Lehmann's bounds on two ¹Σg⁺ levels of N₂¹²⁺ at R = 1 bohr

Two electrons move in the continuum around fixed nuclei: N(1) and N(2) are a distance R apart, where R = 1. In atomic units Ĥ = h₁ + h₂ + 1/r₁₂, with h = −∇²/2 − 7/r_N(1) − 7/r_N(2). Energies omit the nuclear repulsion, 49/1 = 49. The point group is D∞h, of whose rotations about the z axis only multiples of 45° are used to sort the states. In the sector ¹Σg⁺ (totally symmetric), the levels are E₀ ≤ E₁ ≤ …, with each multiplet counted once. Enclose the lowest few together.

Energy bounds are rounded outwards (lower ones and ρ down, upper ones up), and certified gaps are rounded up. The height above E₀ and its percentage come from the printed bounds.

The states of h below −4.4 are counted by the eigenvalues above 1 of its Birman–Schwinger kernel. Expanding that in 1300 Sturmians, with a bound on the rest, shows that eigenvalue number 32 is at most 0.979, so there are only 31: 6×σg + 5×σu + 4×πu + 2×πg + 2×δg + δu + φu. Gaussian orbitals |i⟩ approximate those, and πu + 2×σg + πg + 2×σu more allow for correlation. Bounds on their residuals prove h ≥ Σ eᵢ|i⟩⟨i| − 4.4(1 − P), where P projects on all 39. These are the main ones used below, with their radius about the centre of charge and their e:

orbital | √⟨r²⟩ | e
1σg | 0.540 | −31.791
1σu | 0.552 | −31.335
2σg | 0.554 | −15.116
3σg | 1.0 | −11.432
2σu | 1.1 | −10.760
3σu | 1.0 | −7.670
4σg | 1.3 | −7.557

Without repulsion a configuration has its bare energy, the sum of its e. A state with an electron outside P is only known to lie above −31.791 − 4.4 = −36.191, a ceiling on every bound from these orbitals. Bazley's projection restores part of the repulsion: by Cauchy–Schwarz, 1/r₁₂ is at least the operator that is (Q r₁₂ Q)⁻¹ on a set Q of configurations and 0 elsewhere, so that replacement lowers every level.

Alone in Q, a configuration is lifted by 1/⟨r₁₂⟩, which is less than its true ⟨1/r₁₂⟩, while the others stay at their bare energies. The lowest few are:

sector | configuration | bare | ⟨r₁₂⟩ | bare + 1/⟨r₁₂⟩ | ⟨1/r₁₂⟩
¹Σg⁺ | (1σg)² | −31.791 − 31.791 = −63.582 | 0.6599 | −62.07 | 2.65
¹Σg⁺ | (1σu)² | −31.335 − 31.335 = −62.670 | 0.6685 | −61.17 | 2.74
¹Σg⁺ | 1σg 2σg | −31.791 − 15.116 = −46.907 | 0.6990 | −45.48 | 1.99
¹Σg⁺ | 1σg 3σg | −31.791 − 11.432 = −43.223 | 1.064 | −42.28 | 1.31
¹Σg⁺ | 1σu 2σu | −31.335 − 10.760 = −42.095 | 1.113 | −41.20 | 1.32
¹Σg⁺ | 1σg 4σg | −31.791 − 7.557 = −39.348 | 1.316 | −38.59 | 1.00
¹Σg⁺ | 1σu 3σu | −31.335 − 7.670 = −39.005 | 1.032 | −38.04 | 1.38

That projection supplies a ρ ≤ Eₙ. Take the lowest n Ritz functions ψ of K correlated Gaussians, with upper bounds λ and residuals r = (Ĥ − λ)ψ. If their matrix of (Ĥ − x)(Ĥ − ρ) has k negative eigenvalues, then at least k levels lie between x and ρ, so Eₙ₋ₖ > x. That is Lehmann's bound. Even with half its kinetic energy, h is certified to stay above −65. So with T the electrons' kinetic energy and any s > 0, Ĥ + c ≥ (T + s)/2 for c = 130 + s/2. Dividing the product by Ĥ + c gives a weighted bound, in which (ρ + c)μ takes the place of ‖r‖² when x is near λ, for a certified μ ≥ 2⟨r|(T + s)⁻¹|r⟩. For comparison, "one by one" estimates the gap from applying that to single functions from the top down, each taking as its ρ the better of the result for the level above and Bazley's bound on it.

¹Σg⁺ has 8·9/2 (σg⊗σg) + 7·8/2 (σu⊗σu) + 5·6/2 (πu⊗πu) + 3·4/2 (πg⊗πg) + 2·3/2 (δg⊗δg) + 1·2/2 (δu⊗δu) + 1·2/2 (φu⊗φu) = 90 configurations. With Q made from the lowest orbitals:

orbitals | size of Q | E₀ ≥ | E₁ ≥ | E₂ ≥
1 | 1 | −62.670 | −62.067 | −46.907
2 | 2 | −62.227 | −59.852 | −46.907
3 | 4 | −62.220 | −59.771 | −45.401
5 | 5 | −62.219 | −59.767 | −45.390
8 | 9 | −62.207 | −59.745 | −45.382
12 | 15 | −62.206 | −59.692 | −45.323
18 | 29 | −62.202 | −59.667 | −45.289
31 | 54 | −62.201 | −59.639 | −45.260
36 | 69 | −62.186 | −59.539 | −45.252
39 | 90 | −62.181 | −59.268 | −45.119

Take n = 2, ρ = −45.12, s = 50 and c = 155. In brackets is each Ritz value's gap to its weighted lower bound, with both rounded outwards:

K | λ₀ | λ₁ | seconds
8 | −62.044 (2.300) | −58.414 (4.715) | 0.4
16 | −62.112 (0.379) | −58.788 (0.520) | 0.8
32 | −62.133 (0.037) | −58.813 (0.042) | 1.9
64 | −62.1358 (0.0019) | −58.8150 (0.0032) | 5.6
128 | −62.13594 (0.00016) | −58.81517 (0.00023) | 17
256 | −62.135947 (0.000029) | −58.815177 (0.000070) | 60

At K = 256, the certified gaps compare with the estimates from the matrix's diagonal alone:

level | ‖r‖²/(ρ − λ) | unweighted gap | μ(ρ + c)/(ρ − λ) | weighted gap | one by one
E₀ | 11.9/17.015947 ≈ 0.70 | 0.70 | 4.36×10⁻⁶·109.88/17.015947 ≈ 2.8×10⁻⁵ | 0.000029 | 0.00013
E₁ | 12.3/13.695177 ≈ 0.90 | 0.90 | 8.71×10⁻⁶·109.88/13.695177 ≈ 7.0×10⁻⁵ | 0.000070 | 7.0×10⁻⁵

level | leading configurations (uncertified) | best enclosure | height above E₀
E₀ | (1σg)² 64%, (1σu)² 35% | [−62.135976, −62.135947] | —
E₁ | (1σu)² 64%, (1σg)² 35% | [−58.815247, −58.815177] | [3.320700, 3.320799] (±0.0015%)